LiHe₃⁸⁺ as a tall trigonal pyramid: a lower bound from the local energy, built term by term

An electron moves around these fixed nuclei, with positions (x, y, z) in bohr:
  1: charge 3 at (0, 0, 0.235)
  2: charge 2 at (0.231, 0, −0.265)
  3: charge 2 at (−0.115, 0.2, −0.265)
  4: charge 2 at (−0.115, −0.2, −0.265)
E is the ground-state energy. In atomic units, without the constant repulsion between the nuclei, H = −∇²/2 + V, where V is the sum over the nuclei of −(charge)/(distance from the nucleus). Write Δ for ∇².
A variational calculation with many Gaussians gives E ≈ −17.68 (computed). The task is to prove a lower bound without a basis set.

Terms that are alike share a coefficient, and are written as sums:
  Σ is over all the nuclei
  Σ_A is over nucleus 1
  Σ_B is over nuclei 2, 3 and 4
  Σ_K is over the pairs (2, 3), (2, 4) and (3, 4), 0.40 apart
  Σ_L is over the pairs (1, 2), (1, 3) and (1, 4), 0.55 apart
  Σ_T is over the triple (2, 3, 4)
  Σ_U is over the triples (1, 2, 3), (1, 2, 4) and (1, 3, 4)
Inside a sum, a, b and d are the electron's distances from the first, second and third nucleus. So |∇a| = 1 and Δa = 2/a, and c = ∇a·∇b is the cosine of the angle between the directions to the two nuclei. Also r² = x² + y² + z².

The local energy of φ = exp(−S) is
  W = Hφ/φ = V + ΔS/2 − |∇S|²/2.
For any state ψ, integration by parts gives ⟨ψ|H − W|ψ⟩ = ∫|∇ψ − ψ∇φ/φ|²/2 ≥ 0, so E ≥ inf W (Barta's inequality). Here S must be finite inside the region. It may have cusps, but no kink across a surface, which would add a delta function to W. W is concave in the coefficients of S, so optimizing them is a convex problem with one constraint for each configuration, and only a few constraints are active. Adding a multiple of f to S changes W at the rate Δf/2 − ∇S·∇f. It can raise the best bound by at most its coefficient times the sum of these rates, weighted by the active constraints' Lagrange multipliers. Limits are for ε → 0⁺. Where W diverges, the constraint is that its leading coefficient is not negative, and the rates are those of that coefficient. The rates use the printed coefficients. Multipliers and optimized values are only computed. The multipliers add up to 1, apart from those where W diverges, and negligible ones are left out. “Proved” means that W ≥ the bound was verified for all configurations by interval arithmetic on boxes, with 1/r as a coordinate far away, and with each pole bounded through its coefficient. Proved bounds are rounded down, and the gaps and their percentages come from the bounds and E as printed.

Start with S = α Σ_A(a) + β Σ_B(a), a product of orbitals on all the nuclei. W's poles at the nuclei must not be negative, so α ≥ 3 and β ≥ 2. But far away all the ∇a are parallel, so |∇S|² tends to at least 81, and the best bound is only −81/2. S needs each cusp only near its own nucleus.

Each new term comes from a scan of simple ones, with additive constants sized from the variational calculation. Every candidate in turn is added, with all the coefficients roughly optimized, and one is picked by how close its bound comes to the computed E, with a penalty for a long formula. The other candidates shown are sampled afterwards, favouring those that gain, but leaving out any that beat it or nearly tie. Pairs of the candidates shown are tried too, though some may be skipped. A pair is kept only if it looks clearly better than those tried that include the term picked and have no tiny coefficient. The search also tries dropping a term that it added earlier, or changing any additive constant in it. These tries are reported only when they are adopted.

Round 1. About 160 candidates are tried for a term γf, including these:
  f = ln(1.5 Σ_A(exp(−1.5a)) + Σ_B(exp(−1.5a))).
  f = Σ_U(abd/(a + b + d)²).
  f = (x³ − 3xy²)/(0.1 + r²)², Δf = −36x³/(0.1 + r²)³ + 108xy²/(0.1 + r²)³ + 24r²x³/(0.1 + r²)⁴ − 72r²xy²/(0.1 + r²)⁴.
  f = (x³ − 3xy²)/(0.03 + r²)², Δf = −36x³/(0.03 + r²)³ + 108xy²/(0.03 + r²)³ + 24r²x³/(0.03 + r²)⁴ − 72r²xy²/(0.03 + r²)⁴.
  f = Σ_K(ln(0.3 + (a − b)²)), Δf = Σ_K(4(a − b)/(a(0.3 + (a − b)²)) − 4(a − b)/(b(0.3 + (a − b)²)) + 4(1 − c)/(0.3 + (a − b)²) + 8(a − b)²(c − 1)/(0.3 + (a − b)²)²).
With all the coefficients optimized again:
  f | best γ | bound
  ln(1.5 Σ_A(exp(−1.5a)) + Σ_B(exp(−1.5a))) | −4.9 | −18.2
  Σ_U(abd/(a + b + d)²) | 4.1 | −20.1
  (x³ − 3xy²)/(0.1 + r²)² | no gain (meaning under about 1% of what is left to gain)
  (x³ − 3xy²)/(0.03 + r²)² | no gain
  Σ_K(ln(0.3 + (a − b)²)) | −0.22 | −26.2
Keep ln(1.5 Σ_A(exp(−1.5a)) + Σ_B(exp(−1.5a))), so that S = α Σ_A(a) + β Σ_B(a) + γ ln(1.5 Σ_A(exp(−1.5a)) + Σ_B(exp(−1.5a))).
With γ = −4.9, β = −0.45 and α = −0.78, E ≥ −18.22 is proved, which leaves a gap of 0.54 to the computed E.
At the optimum, the active constraints are:
  (1) (0.4, 0, −0.26), 0.17 from nucleus 2: multiplier 0.61
  (2) (0, 0, −0.11), 0.28 from nuclei 2, 3 and 4: multiplier 0.32
  (3) (0, 0, 0.37), 0.14 from nucleus 1: multiplier 0.07

Round 2. About 140 candidates are tried for a term δf, including these:
  f = ln(0.2 Σ_A(exp(−1.5a)) + Σ_B(exp(−1.5a))).
  f = Σ_T(abd/(a + b + d)²).
  f = ln(Σ(1/(0.5 + a²))), for which, with m for the sum, ∇m = Σ((−2a/(0.5 + a²)²)∇a), Δm = Σ(8a²/(0.5 + a²)³ − 6/(0.5 + a²)²) and Δf = Δm/m − |∇m|²/m².
  f = Σ_U(ln(a² + b² + d²)).
  f = Σ_L(ln(a + b)), Δf = Σ_L(2/(a(a + b)) + 2/(b(a + b)) − 2(1 + c)/(a + b)²).
One more from the sample is left out, because its weighted sum of rates is unreliable.
With all the coefficients optimized again:
  f | rates at (1), (2), (3) | weighted sum | best δ | bound
  ln(0.2 Σ_A(exp(−1.5a)) + Σ_B(exp(−1.5a))) | 1.3, −4.1, 4.0 | −0.24 | −0.28 | −18.19
  Σ_T(abd/(a + b + d)²) | 0.0028, −0.048, −0.40 | −0.042 | −0.29 | −18.20
  ln(Σ(1/(0.5 + a²))) | 1.3, −4.0, 1.9 | −0.35 | −0.62 | −18.05
  Σ_U(ln(a² + b² + d²)) | −25, 95, −31 | 13 | 0.0023 | −18.19
  Σ_L(ln(a + b)) | −13.2, 29.1, −12.5 | 0.39 | no gain
Keep ln(Σ(1/(0.5 + a²))), so that S = α Σ_A(a) + β Σ_B(a) + γ ln(1.5 Σ_A(exp(−1.5a)) + Σ_B(exp(−1.5a))) + δ ln(Σ(1/(0.5 + a²))).
With δ = −0.6, γ = −4.97, β = −0.643 and α = −0.96, E ≥ −18.06 is proved, which leaves a gap of 0.38.
At the optimum, the active constraints are:
  (1) (0.376, 0, −0.259), 0.15 from nucleus 2: multiplier 0.39
  (2) (0, 0, −0.14), 0.26 from nuclei 2, 3 and 4: multiplier 0.29
  (3) (−0.51, 0, −0.09), 0.48 from nuclei 3 and 4: multiplier 0.29
  (4) (0, 0, 0.28), 0.045 from nucleus 1: multiplier 0.03

Round 3. About 130 candidates are tried for a term ηf, including these:
  f = Σ_A(ln(0.3 + a²)), Δf = Σ_A(6/(0.3 + a²) − 4a²/(0.3 + a²)²).
  f = Σ_K((a − b)⁴), Δf = Σ_K(8(a − b)³/a − 8(a − b)³/b + 24(1 − c)(a − b)²).
  f = ln(0.7 Σ_A(exp(−3a)) + Σ_B(exp(−3a))).
  f = Σ_B(1/(0.1 + a²)), Δf = Σ_B(8a²/(0.1 + a²)³ − 6/(0.1 + a²)²).
One more from the sample is left out, because its weighted sum of rates is unreliable.
With all the coefficients optimized again:
  f | rates at (1), (2), (3), (4) | weighted sum | best η | bound
  Σ_A(ln(0.3 + a²)) | −3.5, 6.0, −3.8, 8.4 | −0.48 | −0.052 | −18.03
  Σ_K((a − b)⁴) | −1.9, 0.0000019, −0.047, 0.000000072 | −0.75 | −0.25 | −17.96
  ln(0.7 Σ_A(exp(−3a)) + Σ_B(exp(−3a))) | −0.28, −6.5, 7.3, −24 | −0.60 | −0.25 | −17.99
  Σ_B(1/(0.1 + a²)) | −4.6, −130, 82, 82 | −13 | −0.0016 | −18.03
Keep Σ_K((a − b)⁴), so that S = α Σ_A(a) + β Σ_B(a) + γ ln(1.5 Σ_A(exp(−1.5a)) + Σ_B(exp(−1.5a))) + δ ln(Σ(1/(0.5 + a²))) + η Σ_K((a − b)⁴).
With η = −0.2, δ = −0.6, γ = −4.8, β = −0.61 and α = −0.82, E ≥ −17.98 is proved, which leaves a gap of 0.30.
At the optimum, the active constraints are:
  (1) (−0.48, 0, −0.13), 0.44 from nuclei 3 and 4: multiplier 0.42
  (2) (0, 0, −0.16), 0.25 from nuclei 2, 3 and 4: multiplier 0.29
  (3) (0.292, 0, −0.416), 0.16 from nucleus 2: multiplier 0.23
  (4) (0, 0, 0.3), 0.065 from nucleus 1: multiplier 0.06

Round 4. About 120 candidates are tried for a term ζf, including these:
  f = ln(0.03 Σ_A(exp(−2.5a)) + Σ_B(exp(−2.5a))).
  f = ln(0.3 + r²), Δf = 6/(0.3 + r²) − 4r²/(0.3 + r²)².
  f = 1/Σ(1/(0.2 + a)), for which, with m for the sum, ∇m = Σ((−1/(0.2 + a)²)∇a), Δm = Σ(2/(0.2 + a)³ − 2/(a(0.2 + a)²)) and Δf = 2|∇m|²/m³ − Δm/m².
  f = Σ_L((a − b)²/(a + b)²), Δf = Σ_L(4(a − b)/(a(a + b)²) − 4(a − b)/(b(a + b)²) + 4(1 − c)/(a + b)² − 4(a − b)²/(a(a + b)³) − 4(a − b)²/(b(a + b)³) + 12(1 + c)(a − b)²/(a + b)⁴).
  f = ln(5 Σ_A(exp(−4a)) + Σ_B(exp(−4a))).
  f = Σ_L(a/(0.1 + b)), Δf = Σ_L(2/(a(0.1 + b)) − 2a/(b(0.1 + b)²) − 2c/(0.1 + b)² + 2a/(0.1 + b)³).
  f = z/√(0.03 + r²), Δf = 3r²z/((0.03 + r²)²√(0.03 + r²)) − 5z/((0.03 + r²)√(0.03 + r²)).
With all the coefficients optimized again:
  f | rates at (1), (2), (3), (4) | weighted sum | best ζ | bound
  ln(0.03 Σ_A(exp(−2.5a)) + Σ_B(exp(−2.5a))) | 5.1, −7.1, 0.31, 6.6 | 0.55 | 0.076 | −17.932
  ln(0.3 + r²) | −4.02, 8.85, −4.63, −1.16 | −0.26 | −0.093 | −17.948
  1/Σ(1/(0.2 + a)) | −0.570, 0.416, −0.108, 2.16 | −0.014 | no gain
  Σ_L((a − b)²/(a + b)²) | 2.8, 16, 1.6, −88 | 0.90 | no gain
  ln(5 Σ_A(exp(−4a)) + Σ_B(exp(−4a))) | 9.5, −5.8, 2.7, −38 | 0.65 | 0.096 | −17.928
  Σ_L(a/(0.1 + b)) | 4.4, 22, −5.1, 40 | 9.5 | 0.0031 | −17.935
  z/√(0.03 + r²) | −1.1, 22, 3.3, −14 | 5.8 | 0.025 | −17.887
Keep z/√(0.03 + r²), so that S = α Σ_A(a) + β Σ_B(a) + γ ln(1.5 Σ_A(exp(−1.5a)) + Σ_B(exp(−1.5a))) + δ ln(Σ(1/(0.5 + a²))) + η Σ_K((a − b)⁴) + ζz/√(0.03 + r²).
With ζ = 0.03, η = −0.15, δ = −0.65, γ = −4.85, β = −0.666 and α = −0.85, E ≥ −17.9 is proved, which leaves a gap of 0.22.
At the optimum, the active constraints are:
  (1) (−0.41, 0, −0.11), 0.39 from nuclei 3 and 4: multiplier 0.57
  (2) (0.255, 0.115, −0.202), 0.13 from nucleus 2: multiplier 0.31
  (3) (0.15, 0, −0.19), 0.11 from nucleus 2: multiplier 0.09
  (4) (0, 0, 0.29), 0.055 from nucleus 1: multiplier 0.03

Round 5. About 110 candidates are tried for a term κf, including these:
  f = 1/Σ(1/(0.2 + a)).
  f = Σ_K(1/(0.1 + ab)), Δf = Σ_K(−2a/(b(0.1 + ab)²) − 2b/(a(0.1 + ab)²) − 2c/(0.1 + ab)² + 2a²/(0.1 + ab)³ + 2b²/(0.1 + ab)³ + 4abc/(0.1 + ab)³).
  f = z²/√(0.3 + r²), Δf = −7z²/((0.3 + r²)√(0.3 + r²)) + 3r²z²/((0.3 + r²)²√(0.3 + r²)) + 2/√(0.3 + r²).
  f = ln(0.1 + r²), Δf = 6/(0.1 + r²) − 4r²/(0.1 + r²)².
With all the coefficients optimized again:
  f | rates at (1), (2), (3), (4) | weighted sum | best κ | bound
  1/Σ(1/(0.2 + a)) | −0.42, 0.44, 1.0, 3.0 | 0.077 | 0.63 | −17.864
  Σ_K(1/(0.1 + ab)) | 85, −51, −250, 77 | 12 | 0.0012 | −17.879
  z²/√(0.3 + r²) | 1.5, 1.3, 1.4, −3.6 | 1.3 | 0.057 | −17.831
  ln(0.1 + r²) | −5.8, 0.31, 13, −4.2 | −2.2 | −0.015 | −17.868
Keep z²/√(0.3 + r²), so that S = α Σ_A(a) + β Σ_B(a) + γ ln(1.5 Σ_A(exp(−1.5a)) + Σ_B(exp(−1.5a))) + δ ln(Σ(1/(0.5 + a²))) + η Σ_K((a − b)⁴) + ζz/√(0.03 + r²) + κz²/√(0.3 + r²).
With κ = 0.057, ζ = 0.027, η = −0.12, δ = −0.66, γ = −4.98, β = −0.707 and α = −0.933, E ≥ −17.836 is proved, which leaves a gap of 0.16.

So far, S = −0.933 Σ_A(a) − 0.707 Σ_B(a) − 4.98 ln(1.5 Σ_A(exp(−1.5a)) + Σ_B(exp(−1.5a))) − 0.66 ln(Σ(1/(0.5 + a²))) − 0.12 Σ_K((a − b)⁴) + 0.027z/√(0.03 + r²) + 0.057z²/√(0.3 + r²)
gives E ≥ −17.836. The gap is 0.88% of the binding energy, −E.

The search went further. Those steps are left out, as each gained little or was not proved, but they did lead to a better bound. The best one proved is E ≥ −17.817, which leaves a gap of 0.14, and comes from
  S = −0.958 Σ_A(a) − 0.712 Σ_B(a) − 5.01 ln(1.5 Σ_A(exp(−1.5a)) + Σ_B(exp(−1.5a))) − 0.67 ln(Σ(1/(0.5 + a²))) − 0.12 Σ_K((a − b)⁴) + 0.025z/√(0.03 + r²) + 0.048z²/√(0.3 + r²) + 0.005(x³ − 3xy²)/(0.3 + r²)².